Positive operators on three qubits: is AB + BA ≥ 0?

X, Y, Z are Pauli matrices, and a string is a product of them. Show that A and B are nonnegative, and decide whether AB + BA ≥ 0, as it would be for numbers.
  (a) A = 7 − 4X₂ − X₂Z₃ + 2Y₁Y₃; B = 7 − 4Y₁Y₂ + 2Z₁X₃ − 3X₂X₃
  (b) A = 5 − X₂ + 3X₂Z₃ + Y₁Y₃; B = 6 + Y₁Y₂ + 2Z₁X₃ − 3X₂X₃
  (c) A = 6 + 2X₂ − X₂Z₃ + 3Y₁Y₃; B = 6 + Y₁Y₂ − Z₁X₃ − 4X₂X₃
  (d) A = 6 + 2X₂ + 2X₂Z₃ − Y₁Y₃; B = 6 − 2Y₁Y₂ + 2Z₁X₃ + 3X₂X₃

Bounds are rounded outwards (lower ones down, upper ones up).

(a) A sum Σ aP of mutually anticommuting strings squares to Σ a², so it is at least −√(Σ a²). Splitting the terms into such groups,
  −X₂Z₃ + 2Y₁Y₃ ≥ −√(1 + 4) = −√5
  −4X₂ ≥ −4
and A ≥ 3 − √5 ≥ 0.76. Likewise
  −4Y₁Y₂ − 3X₂X₃ ≥ −√(16 + 9) = −5
  2Z₁X₃ ≥ −2
and B ≥ 0. If A and B commuted, that would settle it. But AB − BA = 32iY₁Z₂ + 8iY₁Z₂Z₃ − 4iZ₁X₂Y₃ + 6iY₃ + 12iY₁X₂Z₃.

Anticommuting pairs drop out of the symmetric product: AB + BA = 98 − 16Z₁X₂X₃ + 24X₃ − 56X₂ − 14X₂Z₃ − 16Y₂Y₃ + 8X₁Z₃ + 28Y₁Y₃ − 56Y₁Y₂ + 28Z₁X₃ − 42X₂X₃. The question is whether M = AB + BA = 98 + 2H is nonnegative, where H = −8Z₁X₂X₃ + 12X₃ − 28X₂ − 7X₂Z₃ − 8Y₂Y₃ + 4X₁Z₃ + 14Y₁Y₃ − 28Y₁Y₂ + 14Z₁X₃ − 21X₂X₃.

Take the state (unnormalized, with Z = 1 on ↑):
  3|↑↑↑⟩ − |↑↓↑⟩ + 3|↑↓↓⟩ − 4|↓↑↑⟩ − 5|↓↓↑⟩ − |↓↓↓⟩ on sites 1, 2 and 3, with ⟨X₂⟩ = ⟨X₂Z₃⟩ = 34/61, ⟨X₃⟩ = 4/61, ⟨X₁Z₃⟩ = −8/61, ⟨Y₁Y₂⟩ = 38/61, ⟨Y₁Y₃⟩ = −32/61, ⟨Z₁X₃⟩ = −16/61, ⟨X₂X₃⟩ = 26/61, ⟨Y₂Y₃⟩ = −26/61, ⟨Z₁X₂X₃⟩ = 10/61
This gives ⟨H⟩ = −8·(10/61) + 12·(4/61) − 28·(34/61) − 7·(34/61) − 8·(−26/61) + 4·(−8/61) + 14·(−32/61) − 28·(38/61) + 14·(−16/61) − 21·(26/61) = −3328/61 ≤ −54.5573. Then ⟨M⟩ = 98 + 2·(−3328/61) = −678/61 ≤ −11.1147, so the inequality is false. M's least eigenvalue (uncertified) is about −11.863.

(b) Grouping the terms,
  3X₂Z₃ + Y₁Y₃ ≥ −√(9 + 1) = −√10
  −X₂ ≥ −1
and A ≥ 4 − √10 ≥ 0.83. Likewise
  Y₁Y₂ − 3X₂X₃ ≥ −√(1 + 9) = −√10
  2Z₁X₃ ≥ −2
and B ≥ 4 − √10 ≥ 0.83. But AB − BA = −2iY₁Z₂ + 6iY₁Z₂Z₃ + 12iZ₁X₂Y₃ − 18iY₃ + 6iY₁X₂Z₃.

Now AB + BA = 60 − 4Z₁X₂X₃ + 6X₃ − 12X₂ + 36X₂Z₃ + 2Y₂Y₃ + 4X₁Z₃ + 12Y₁Y₃ + 10Y₁Y₂ + 20Z₁X₃ − 30X₂X₃. The question is whether M = AB + BA = 60 + 2H is nonnegative, where H = −2Z₁X₂X₃ + 3X₃ − 6X₂ + 18X₂Z₃ + Y₂Y₃ + 2X₁Z₃ + 6Y₁Y₃ + 5Y₁Y₂ + 10Z₁X₃ − 15X₂X₃.

Take the state:
  |↑↑↓⟩ + |↑↓↑⟩ − |↑↓↓⟩ + 3|↓↑↑⟩ + 7|↓↑↓⟩ + 3|↓↓↑⟩ + 7|↓↓↓⟩ on sites 1, 2 and 3, with ⟨X₂⟩ = 114/119, ⟨X₃⟩ = 82/119, ⟨X₁Z₃⟩ = 6/119, ⟨Y₁Y₂⟩ = −22/119, ⟨Y₁Y₃⟩ = −2/17, ⟨Z₁X₃⟩ = −86/119, ⟨X₂X₃⟩ = 86/119, ⟨X₂Z₃⟩ = −78/119, ⟨Y₂Y₃⟩ = 2/119, ⟨Z₁X₂X₃⟩ = −82/119
This gives ⟨H⟩ = −2·(−82/119) + 3·(82/119) − 6·(114/119) + 18·(−78/119) + 2/119 + 2·(6/119) + 6·(−2/17) + 5·(−22/119) + 10·(−86/119) − 15·(86/119) = −4008/119 ≤ −33.6806. Then ⟨M⟩ = 60 + 2·(−4008/119) = −876/119 ≤ −7.3613, so the inequality is false. M's least eigenvalue is about −7.527.

(c) Grouping the terms,
  −X₂Z₃ + 3Y₁Y₃ ≥ −√(1 + 9) = −√10
  2X₂ ≥ −2
and A ≥ 4 − √10 ≥ 0.83. Likewise
  Y₁Y₂ − 4X₂X₃ ≥ −√(1 + 16) = −√17
  −Z₁X₃ ≥ −1
and B ≥ 5 − √17 ≥ 0.87. But AB − BA = 4iY₁Z₂ − 2iY₁Z₂Z₃ + 2iZ₁X₂Y₃ + 8iY₃ + 24iY₁X₂Z₃.

Now AB + BA = 72 − 4Z₁X₂X₃ − 16X₃ + 24X₂ − 12X₂Z₃ + 6Y₂Y₃ − 6X₁Z₃ + 36Y₁Y₃ + 12Y₁Y₂ − 12Z₁X₃ − 48X₂X₃. The question is whether M = AB + BA = 72 + 2H is nonnegative, where H = −2Z₁X₂X₃ − 8X₃ + 12X₂ − 6X₂Z₃ + 3Y₂Y₃ − 3X₁Z₃ + 18Y₁Y₃ + 6Y₁Y₂ − 6Z₁X₃ − 24X₂X₃.

Take the state:
  3|↑↑↑⟩ + |↑↑↓⟩ − 3|↑↓↑⟩ − 2|↑↓↓⟩ − 5|↓↑↑⟩ + 7|↓↑↓⟩ + 5|↓↓↑⟩ − 7|↓↓↓⟩ on sites 1, 2 and 3, with ⟨X₂⟩ = −170/171, ⟨X₃⟩ = −122/171, ⟨X₁Z₃⟩ = −34/57, ⟨Y₁Y₂⟩ = −14/171, ⟨Y₁Y₃⟩ = −2/3, ⟨Z₁X₃⟩ = 158/171, ⟨X₂X₃⟩ = 122/171, ⟨X₂Z₃⟩ = 34/171, ⟨Y₂Y₃⟩ = 2/57, ⟨Z₁X₂X₃⟩ = −158/171
This gives ⟨H⟩ = −2·(−158/171) − 8·(−122/171) + 12·(−170/171) − 6·(34/171) + 3·(2/57) − 3·(−34/57) + 18·(−2/3) + 6·(−14/171) − 6·(158/171) − 24·(122/171) = −6640/171 ≤ −38.8304. Then ⟨M⟩ = 72 + 2·(−6640/171) = −968/171 ≤ −5.6608, so the inequality is false. M's least eigenvalue is about −5.760.

(d) Grouping the terms,
  2X₂Z₃ − Y₁Y₃ ≥ −√(4 + 1) = −√5
  2X₂ ≥ −2
and A ≥ 4 − √5 ≥ 1.76. Likewise
  −2Y₁Y₂ + 3X₂X₃ ≥ −√(4 + 9) = −√13
  2Z₁X₃ ≥ −2
and B ≥ 4 − √13 ≥ 0.39. But AB − BA = −8iY₁Z₂ − 8iY₁Z₂Z₃ + 8iZ₁X₂Y₃ + 12iY₃ + 6iY₁X₂Z₃.

Now AB + BA = 72 + 8Z₁X₂X₃ + 12X₃ + 24X₂ + 24X₂Z₃ + 4Y₂Y₃ − 4X₁Z₃ − 12Y₁Y₃ − 24Y₁Y₂ + 24Z₁X₃ + 36X₂X₃. The question is whether M = AB + BA = 72 + 4H is nonnegative, where H = 2Z₁X₂X₃ + 3X₃ + 6X₂ + 6X₂Z₃ + Y₂Y₃ − X₁Z₃ − 3Y₁Y₃ − 6Y₁Y₂ + 6Z₁X₃ + 9X₂X₃.

Take the state:
  |↑↑↑⟩ + |↑↓↑⟩ − |↑↓↓⟩ + 4|↓↑↑⟩ + 2|↓↑↓⟩ − 4|↓↓↑⟩ − 2|↓↓↓⟩ on sites 1, 2 and 3, with ⟨X₂⟩ = −38/43, ⟨X₃⟩ = ⟨Z₁X₂X₃⟩ = 30/43, ⟨X₁Z₃⟩ = −4/43, ⟨Y₁Y₂⟩ = 12/43, ⟨Y₁Y₃⟩ = 8/43, ⟨Z₁X₃⟩ = ⟨X₂X₃⟩ = −34/43, ⟨X₂Z₃⟩ = −22/43, ⟨Y₂Y₃⟩ = 2/43
This gives ⟨H⟩ = 2·(30/43) + 3·(30/43) + 6·(−38/43) + 6·(−22/43) + 2/43 + 4/43 − 3·(8/43) − 6·(12/43) + 6·(−34/43) + 9·(−34/43) = −810/43 ≤ −18.8372. Then ⟨M⟩ = 72 + 4·(−810/43) = −144/43 ≤ −3.3488, so the inequality is false. M's least eigenvalue is about −3.523.